Counting the bound states of the well e^(−r) + 4e^(−4r)

In the continuum in three dimensions, H = −∇² + V(r) (ħ = 1, mass ½), with V(r) = −100(e^(−r) + 4e^(−4r)). For E = 0, −10 and −60, limit the number N(ℓ) of levels below E with angular momentum ℓ, and the total Σ(2ℓ + 1)N(ℓ).

Limits and their constants are rounded outwards to the digits shown (lower ones down, upper ones up), before being turned into whole counts. The tables' limits and the percentages come from the printed numbers.

In t = ln r, N(ℓ) counts the levels of −d²/dt² − q below −λ², where λ = ℓ + ½ and q = r²(E − V). At E = 0, q = 100r²(1 + 4e^(−3r))e^(−r), which peaks at r ≈ 1.9. As q ≤ 54.73 ≤ 7.5², only ℓ ≤ 6 can count (Hardy). Each nodal interval needs its own share of ∫q₊^p dt, where q₊ = max(q, 0) (Bargmann for p = 1, otherwise Glaser–Martin–Grosse–Thirring):
∫q₊ dt = 125, times 1/2, gives N ≤ 62.50/λ
∫q₊² dt = 38019/8 ≈ 4752.4, times 3/16, gives N ≤ 891.1/λ³
∫q₊⁴ dt ≈ 9761300, times 945/8192, gives N ≤ 1127000/λ⁷
∫√q₊ dt ≈ 24.230, times 2/π, gives N ≤ 15.43, as V is monotonic (Calogero–Cohn)
Solvable wells in t, with y ∝ r^b, give both limits. Morse's c + A(2y − y²) has ⌈(√A − √(λ² − c))/|b| − ½⌉ levels. Pöschl and Teller's c + Ay/(1 + y)² has ⌈(√(A + b²/4) − 2√(λ² − c))/b − ½⌉ levels. A negative count means none. Interval arithmetic proves:
(a) Aimed at ℓ = 4, y = (r/1.9)^(2/3) allows q ≥ −17.48 + 70(2y − y²), so N ≥ ⌈12.049 − 3√(λ² + 17.48)/2⌉.
(b) Aimed at ℓ = 0, y = (r/2.1)^(3/4) allows q ≥ −7.8 + 57(2y − y²), so N ≥ ⌈9.566 − 4√(λ² + 7.8)/3⌉.
(c) Aimed at ℓ = 4, y = (r/1.5)² allows q ≤ 10.34 + 216y/(1 + y)², so N ≤ ⌈6.866 − √(λ² − 10.34)⌉ for λ² > 10.34.
(d) Aimed at ℓ = 0, y = (r/1.5)^(3/2) allows q ≤ 240y/(1 + y)², so N ≤ ⌈9.841 − 4λ/3⌉.
The table has the three integral limits that depend on λ, which are to be rounded down, and the lettered ones, which are to be rounded up. Then come the range that all the limits prove, Calogero and Cohn's included, and the true N from a validated node count.
ℓ | p=1 | p=2 | p=4 | (a) | (b) | (c) | (d) | proved | N
0 | 125 | 7130 | 145000000 | 5.73 | 5.78 | none | 9.18 | 6–10 | 7
1 | 41.7 | 265 | 66000 | 5.38 | 5.33 | none | 7.85 | 6–8 | 7
2 | 25.0 | 57.1 | 1850 | 4.74 | 4.56 | none | 6.51 | 5–7 | 6
3 | 17.9 | 20.8 | 176 | 3.87 | 3.59 | 5.49 | 5.18 | 4–6 | 5
4 | 13.9 | 9.78 | 30.2 | 2.83 | 2.50 | 3.72 | 3.85 | 3–4 | 4
5 | 11.4 | 5.36 | 7.41 | 1.68 | 1.34 | 2.41 | 2.51 | 2–3 | 2
6 | 9.62 | 3.25 | 2.30 | 0.45 | 0.13 | 1.22 | 1.18 | 1–2 | 1
The total, 164, is bracketed by 6 + 18 + 25 + 28 + 27 + 22 + 13 = 139 and 10 + 24 + 35 + 42 + 36 + 33 + 26 = 206. For ℓ ≤ 6, Bargmann alone allows 847, and all the integrals 402. Numerically, as λ rises from ½, N drops at λ ≈ 1.6547, 2.7054, 3.6551, 4.5317, 5.3525, 6.1462 and 6.9735. These have Σλ ≈ 31.0191 and Σλ³ ≈ 890.869, which are 50% and 99.97% of their Lieb–Thirring limits, 62.50 and 891.1.

At E = −10, q = 10r²(−1 + 10e^(−r) + 40e^(−4r)), which peaks at r ≈ 1.1 and vanishes at 2.31. As q ≤ 34.17 ≤ 6.5², only ℓ ≤ 5 can count. The integrals are about 65.439, 1636.1, 1395800 and 15.542, so N ≤ 32.72/λ, 306.8/λ³, 161100/λ⁷ and 9.90.
(a) Aimed at ℓ = 0, y = r/1.1 allows q ≥ −2.99 + 37(2y − y²), so N ≥ ⌈5.582 − √(λ² + 2.99)⌉.
(b) Aimed at ℓ = 4, y = (r/0.93)² allows q ≤ 7.01 + 116y/(1 + y)², so N ≤ ⌈4.909 − √(λ² − 7.01)⌉ for λ² > 7.01.
(c) Aimed at ℓ = 0, y = (r/0.73)² allows q ≤ 0.13 + 196y/(1 + y)², so N ≤ ⌈6.518 − √(λ² − 0.13)⌉.
ℓ | p=1 | p=2 | p=4 | (a) | (b) | (c) | proved | N
0 | 65.5 | 2460 | 20700000 | 3.78 | none | 6.18 | 4–7 | 5
1 | 21.9 | 90.91 | 9430 | 3.29 | none | 5.07 | 4–6 | 4
2 | 13.1 | 19.7 | 264 | 2.54 | none | 4.05 | 3–5 | 3
3 | 9.35 | 7.16 | 25.1 | 1.67 | 2.62 | 3.04 | 2–3 | 2
4 | 7.28 | 3.37 | 4.32 | 0.76 | 1.28 | 2.04 | 1–2 | 1
5 | 5.95 | 1.85 | 1.06 | −0.19 | 0.09 | 1.03 | 0–1 | 0
The total, 55, is bracketed by 4 + 12 + 15 + 14 + 9 = 54 and 7 + 18 + 25 + 21 + 18 + 11 = 100.

At E = −60, q = 20r²(−3 + 5e^(−r) + 20e^(−4r)), which peaks at r ≈ 0.43 and vanishes at 0.811. As q ≤ 14.18 ≤ 4.5², only ℓ ≤ 3 can count. The integrals are about 20.646, 204.88, 29091 and 8.0304, so N ≤ 10.33/λ, 38.42/λ³, 3356/λ⁷ and 5.12.
(a) Aimed at ℓ = 2, y = r/0.43 allows q ≥ −7.01 + 21(2y − y²), so N ≥ ⌈4.082 − √(λ² + 7.01)⌉.
(b) Aimed at ℓ = 0, y = (r/0.46)^(5/4) allows q ≥ −0.91 + 14(2y − y²), so N ≥ ⌈2.493 − 4√(λ² + 0.91)/5⌉.
(c) Aimed at ℓ = 2, y = (r/0.39)³ allows q ≤ 2.91 + 52y/(1 + y)², so N ≤ ⌈1.956 − 2√(λ² − 2.91)/3⌉ for λ² > 2.91.
(d) Aimed at ℓ = 0, y = r/0.51 allows q ≤ 15(2y − y²), so N ≤ ⌈3.373 − λ⌉.
ℓ | p=1 | p=2 | p=4 | (a) | (b) | (c) | (d) | proved | N
0 | 20.7 | 308 | 430000 | 1.38 | 1.63 | none | 2.88 | 2–3 | 2
1 | 6.89 | 11.4 | 197 | 1.03 | 1.07 | none | 1.88 | 2 | 2
2 | 4.14 | 2.46 | 5.50 | 0.44 | 0.35 | 0.74 | 0.88 | 1 | 1
3 | 2.96 | 0.90 | 0.53 | −0.31 | −0.41 | −0.08 | −0.12 | 0 | 0
The total, 13, is bracketed by 2 + 6 + 5 = 13 and 3 + 6 + 5 = 14.